Hydrogen in a hard sphere with a transverse electric field and a magnetic field

In atomic units and without spin, H = ½(p + A)² − 1/r + 0.05x, with A = 0.05(−y, x, 0), in the continuum ball r < 6, with ψ = 0 at its wall. Enclose E, the lowest level with even parity in z. Levels are counted within that sector.

Bounds are rounded outwards (lower ones and floors down, upper ones up). Gaps come from the printed numbers.

Split off U = 0.05x + 0.00125(x² + y²), which is at least −0.3 in the ball. The rest, including 0.05L_z, separates, and local energies bound its first levels:
level | orbital (m) | at least | with U = −0.3
1 | 1s | −0.4993 | −0.7993
2 | 2p (−1) | −0.1056 | −0.4056
3 | 2p (1) | −0.0056 | −0.3056
4 | 2s | 0.0127 | −0.2873
5 | 3d (−2) | 0.0803 | −0.2197
6 | 3d (0) | 0.1803 | −0.1197

Try f = (6 − r)Y(0, 0), where Y(ℓ, m) are normalized spherical harmonics with Condon–Shortley signs.
  xY(0, 0) = r[−(√6/6)Y(1, 1) + (√6/6)Y(1, −1)], and ⟨r⟩ = 3.
  (x² + y²)Y(0, 0) = r²[(2/3)Y(0, 0) − (2√5/15)Y(2, 0)], and ⟨r²⟩ = 72/7.
With ⟨½p²⟩ = 5/36 and ⟨1/r⟩ = 5/12, E ≤ 5/36 − 5/12 + 3/350 ≤ −0.2692, and the variance is 0.09577. Temple's bound E ≥ ⟨H⟩ − variance/(ρ − ⟨H⟩) needs a floor ρ under level 2 but above ⟨H⟩, and −0.4056 is too low.

To raise it, replace U by sU − 0.3(1 − s), so that every level rises with s. A floor ρ for one level then stays valid at larger s. There, each negative root of (H − ρ)v = μ(H − ρ)²v in a basis gives a floor ρ + 1/μ for one of the levels below (Lehmann). With 455 polynomials, and each s chosen beforehand from their Ritz values:
s | floor used | new floors, from level 1 | seconds, given the matrices
0.3 | −0.1197 for level 6 | −0.7091, −0.3174, −0.2235, −0.1836, −0.1269 | 0.07
0.4 | −0.1269 for level 5 | −0.6792, −0.2901, −0.1978, −0.1476 | 0.08
0.55 | −0.1476 for level 4 | −0.6345, −0.2510, −0.1595 | 0.08
0.9 | −0.1595 for level 3 | −0.5313, −0.1666 | 0.07
With ρ = −0.1666 as the floor for level 2, the single function f gives E ≥ −0.26921 − 0.09577/0.1026 ≥ −1.21. Four orthogonal functions, each normalized, do better:
function | row of H | row of H² | coefficient
(6 − r)Y(0, 0) | −0.2692, 0.2261, −0.0655, 0.0655 | 0.1682, −0.1142, 0.0043, −0.0109 | 5
(6 − r)(r − 3)Y(0, 0) | 0.2261, 0.0100, −0.0433, 0.0433 | −0.1142, 0.3094, −0.0319, 0.0276 | −1
r(6 − r)Y(1, 1) | −0.0655, −0.0433, 0.0650, 0 | 0.0043, −0.0319, 0.0650, −0.0075 | 1
r(6 − r)Y(1, −1) | 0.0655, 0.0433, 0, −0.0350 | −0.0109, 0.0276, −0.0075, 0.0620 | −1
That mixture has ⟨H⟩ ≈ −10.0878/28 ≈ −0.3603, ⟨H²⟩ ≈ 6.0694/28 ≈ 0.2168 and variance 0.0870, so −0.81 ≤ E ≤ −0.36.

Lehmann's lower bound is Temple's for the best mixture. Here it and Ritz's upper bound use polynomials in r, x, y and z that vanish at the wall, and Δ ≈ 0.358 is the distance to level 2.
degree | functions | Lehmann from −0.4056 | Lehmann from −0.1666 | Ritz | gap/Δ | seconds, given the matrices
1 | 1 | no bound | −1.21 | −0.26 | 2.7 | 0.004
2 | 4 | no bound | −0.81 | −0.40 | 1.1 | 0.004
3 | 10 | −1.9 | −0.72 | −0.47 | 0.70 | 0.004
4 | 20 | −0.85 | −0.586 | −0.497 | 0.25 | 0.004
5 | 35 | −0.544 | −0.514 | −0.501 | 0.036 | 0.005
7 | 84 | −0.50220 | −0.502056 | −0.502001 | 1.5e-4 | 0.008
9 | 165 | −0.50200262 | −0.502002368 | −0.502002267 | 2.8e-7 | 0.02

The best function has ⟨x⟩ ≈ −0.210 (f has 0) and ⟨x² + y²⟩ ≈ 2.03 (f has 6.86), and its largest weights are 0.9883 on Y(0, 0), 0.0070 on Y(1, −1), 0.0045 on Y(1, 1), 8.9e-5 on Y(2, −2) and 3.0e-5 on Y(2, 2) (uncertified).

Scaling the applied fields:
factor | steps in s | level 2's floor before | after | lower | upper
0.1 | 0 | −0.0906 | −0.0906 | −0.499305 | −0.499303
0.3 | 2 | −0.1606 | −0.0957 | −0.499518 | −0.499517
0.7 | 3 | −0.3006 | −0.1375 | −0.500598 | −0.500597
1 | 4 | −0.4056 | −0.1666 | −0.502003 | −0.502002
1.3 | 5 | −0.5106 | −0.1773 | −0.503957 | −0.503956